Temple's inequality for hard-core bosons on a graph of five sites and five bonds

The bonds ⟨ij⟩ are 1–2, 1–3, 2–3, 3–4, 4–5. N bosons, at most one to a site, have H = Σ [V nᵢnⱼ − t(bᵢ†bⱼ + bⱼ†bᵢ)]. Enclose the lowest eigenvalue E₀ for
  (a) N = 2; t = 2 on 1–3, 2–3 and 1 elsewhere; V = 2 on 4–5 and −2 elsewhere
  (b) N = 2; t = 2 on 1–2 and 1 elsewhere; V = −1 on 1–2, 4 on 1–3, 2–3 and −4 elsewhere
  (c) N = 2; t = 2 on 1–2, 3–4 and 1 elsewhere; V = 4 on 1–2, 8 on 1–3, 2–3 and −4 elsewhere

Bounds on energies and overlaps are rounded outwards (lower ones down, upper ones up). Percentages come from the rounded numbers as printed.

(a) No off-diagonal element is positive, so by Perron–Frobenius some ground state is nonnegative and has every symmetry. Up to the site permutation (1 2), the amplitudes (with their weights) are ψ₁ on 11000 (1), ψ₂ on 10100 (2), ψ₃ on 10010 (2), ψ₄ on 10001 (2), ψ₅ on 00110 (1), ψ₆ on 00101 (1), ψ₇ on 00011 (1). The weight w counts the configurations that share an amplitude. H is symmetric for the squared norm Σ wψ², and ⟨H⟩ = Σ wψ(Hψ)/Σ wψ². On the amplitudes, H acts as
  (Hψ)₁ = −2ψ₁ − 4ψ₂
  (Hψ)₂ = −2ψ₁ − 3ψ₂ − ψ₃
  (Hψ)₃ = −ψ₂ − ψ₃ − ψ₄ − 2ψ₅
  (Hψ)₄ = −ψ₃ − ψ₄ − 2ψ₆
  (Hψ)₅ = −4ψ₃ − 2ψ₅ − ψ₆
  (Hψ)₆ = −4ψ₄ − ψ₅ − ψ₇
  (Hψ)₇ = −ψ₆ + 2ψ₇

Delete row and column 2. What is left maps (1, 3, 3, 5, 4, 1) to (−2, −16, −14, −26, −18, −2), so none of its levels is below the smallest entry-by-entry ratio of the second vector to the first (Barta). By interlacing, the second level of these equations is at least β = −16/3. Then ⟨(H − E₀)(H − β)⟩ ≥ 0 gives E₀ ≥ ⟨H⟩ − σ²/(β − ⟨H⟩), for a state of variance σ² with ⟨H⟩ < β (Temple), while E₀ ≤ ⟨H⟩.

ψ = (4, 4, 2, 1, 2, 1, 0) has Hψ = (−24, −22, −11, −5, −13, −6, −1), and
  ⟨ψ|ψ⟩ = 16 + 32 + 8 + 2 + 4 + 1 = 63
  ⟨ψ|Hψ⟩ = −96 − 176 − 44 − 10 − 26 − 6 = −358
  ⟨Hψ|Hψ⟩ = 576 + 968 + 242 + 50 + 169 + 36 + 1 = 2042
So ⟨H⟩ = −358/63 ≤ −5.6825 and σ² = 2042/63 − (358/63)² ≈ 0.1214. In terms of the three sums, Temple's bound is (β⟨ψ|Hψ⟩ − ⟨Hψ|Hψ⟩)/(β⟨ψ|ψ⟩ − ⟨ψ|Hψ⟩), so E₀ ≥ [−(16/3)·(−358) − 2042]/[−(16/3)·63 + 358] = −199/33 ≥ −6.0304.

ψ = (14, 13, 7, 3, 9, 4, 1) has Hψ = (−80, −74, −41, −18, −50, −22, −2), and
  ⟨ψ|ψ⟩ = 196 + 338 + 98 + 18 + 81 + 16 + 1 = 748
  ⟨ψ|Hψ⟩ = −1120 − 1924 − 574 − 108 − 450 − 88 − 2 = −4266
  ⟨Hψ|Hψ⟩ = 6400 + 10952 + 3362 + 648 + 2500 + 484 + 4 = 24350
So ⟨H⟩ = −4266/748 = −2133/374 ≤ −5.7032 and σ² = 24350/748 − (4266/748)² ≈ 0.0269. Then E₀ ≥ [−(16/3)·(−4266) − 24350]/[−(16/3)·748 + 4266] = −2397/415 ≥ −5.7760. This state's squared overlap with the ground state is at least (β − ⟨H⟩)/(β − E₀) (Eckart), and so by the lower bound at least 0.835.

Hence −5.7760 ≤ E₀ ≤ −5.7032, a gap of 2.0% of the trial energy's depth below the best unsymmetrized configuration (at −2). Numerically (uncertified) E₀ ≈ −5.7071, so the lower bound has 95% of the slack.

(b) Now
  (Hψ)₁ = −ψ₁ − 2ψ₂
  (Hψ)₂ = −ψ₁ + 2ψ₂ − ψ₃
  (Hψ)₃ = −ψ₂ − 2ψ₃ − ψ₄ − ψ₅
  (Hψ)₄ = −ψ₃ − 2ψ₄ − ψ₆
  (Hψ)₅ = −2ψ₃ − 4ψ₅ − ψ₆
  (Hψ)₆ = −2ψ₄ − ψ₅ − ψ₇
  (Hψ)₇ = −ψ₆ − 4ψ₇

Delete row and column 5. What is left maps (1, 1, 1, 1, 1, 2) to (−3, 0, −4, −4, −4, −9), so β = −9/2.

ψ = (0, 0, 2, 1, 4, 1, 1) has Hψ = (0, −2, −9, −5, −21, −7, −5), and
  ⟨ψ|ψ⟩ = 8 + 2 + 16 + 1 + 1 = 28
  ⟨ψ|Hψ⟩ = −36 − 10 − 84 − 7 − 5 = −142
  ⟨Hψ|Hψ⟩ = 8 + 162 + 50 + 441 + 49 + 25 = 735
So ⟨H⟩ = −142/28 = −71/14 ≤ −5.0714 and σ² = 735/28 − (142/28)² ≈ 0.5306. Then E₀ ≥ [−(9/2)·(−142) − 735]/[−(9/2)·28 + 142] = −6.

ψ = (0, 1, 6, 4, 15, 5, 4) has Hψ = (−2, −4, −32, −19, −77, −27, −21), and
  ⟨ψ|ψ⟩ = 2 + 72 + 32 + 225 + 25 + 16 = 372
  ⟨ψ|Hψ⟩ = −8 − 384 − 152 − 1155 − 135 − 84 = −1918
  ⟨Hψ|Hψ⟩ = 4 + 32 + 2048 + 722 + 5929 + 729 + 441 = 9905
So ⟨H⟩ = −1918/372 = −959/186 ≤ −5.1559 and σ² = 9905/372 − (1918/372)² ≈ 0.0429. Then E₀ ≥ [−(9/2)·(−1918) − 9905]/[−(9/2)·372 + 1918] = −637/122 ≥ −5.2214. This state's squared overlap with the ground state is at least 0.909.

Hence −5.2214 ≤ E₀ ≤ −5.1559, a gap of 5.7% of the trial energy's depth below the best unsymmetrized configuration (at −4). Numerically E₀ ≈ −5.1643, so the lower bound has 87% of the slack.

(c) Now
  (Hψ)₁ = 4ψ₁ − 2ψ₂
  (Hψ)₂ = −ψ₁ + 6ψ₂ − 2ψ₃
  (Hψ)₃ = −2ψ₂ − 2ψ₃ − ψ₄ − ψ₅
  (Hψ)₄ = −ψ₃ − 2ψ₄ − ψ₆
  (Hψ)₅ = −2ψ₃ − 4ψ₅ − ψ₆
  (Hψ)₆ = −2ψ₄ − ψ₅ − 2ψ₇
  (Hψ)₇ = −2ψ₆ − 4ψ₇

Delete row and column 5. What is left maps (1, 1, 1, 1, 2, 4) to (2, 3, −5, −5, −10, −20), so β = −5.

ψ = (0, 0, 1, 1, 3, 2, 2) has Hψ = (0, −2, −6, −5, −16, −9, −12), and
  ⟨ψ|ψ⟩ = 2 + 2 + 9 + 4 + 4 = 21
  ⟨ψ|Hψ⟩ = −12 − 10 − 48 − 18 − 24 = −112
  ⟨Hψ|Hψ⟩ = 8 + 72 + 50 + 256 + 81 + 144 = 611
So ⟨H⟩ = −112/21 = −16/3 ≤ −5.3333 and σ² = 611/21 − (112/21)² ≈ 0.6508. Then E₀ ≥ [−5·(−112) − 611]/[−5·21 + 112] = −51/7 ≥ −7.2858.

ψ = (0, 1, 6, 4, 14, 8, 11) has Hψ = (−2, −6, −32, −22, −76, −44, −60), and
  ⟨ψ|ψ⟩ = 2 + 72 + 32 + 196 + 64 + 121 = 487
  ⟨ψ|Hψ⟩ = −12 − 384 − 176 − 1064 − 352 − 660 = −2648
  ⟨Hψ|Hψ⟩ = 4 + 72 + 2048 + 968 + 5776 + 1936 + 3600 = 14404
So ⟨H⟩ = −2648/487 ≤ −5.4373 and σ² = 14404/487 − (2648/487)² ≈ 0.0120. Then E₀ ≥ [−5·(−2648) − 14404]/[−5·487 + 2648] = −388/71 ≥ −5.4648. This state's squared overlap with the ground state is at least 0.940.

Hence −5.4648 ≤ E₀ ≤ −5.4373, a gap of 1.9% of the trial energy's depth below the best unsymmetrized configuration (at −4). Numerically E₀ ≈ −5.4394, so the lower bound has 92% of the slack.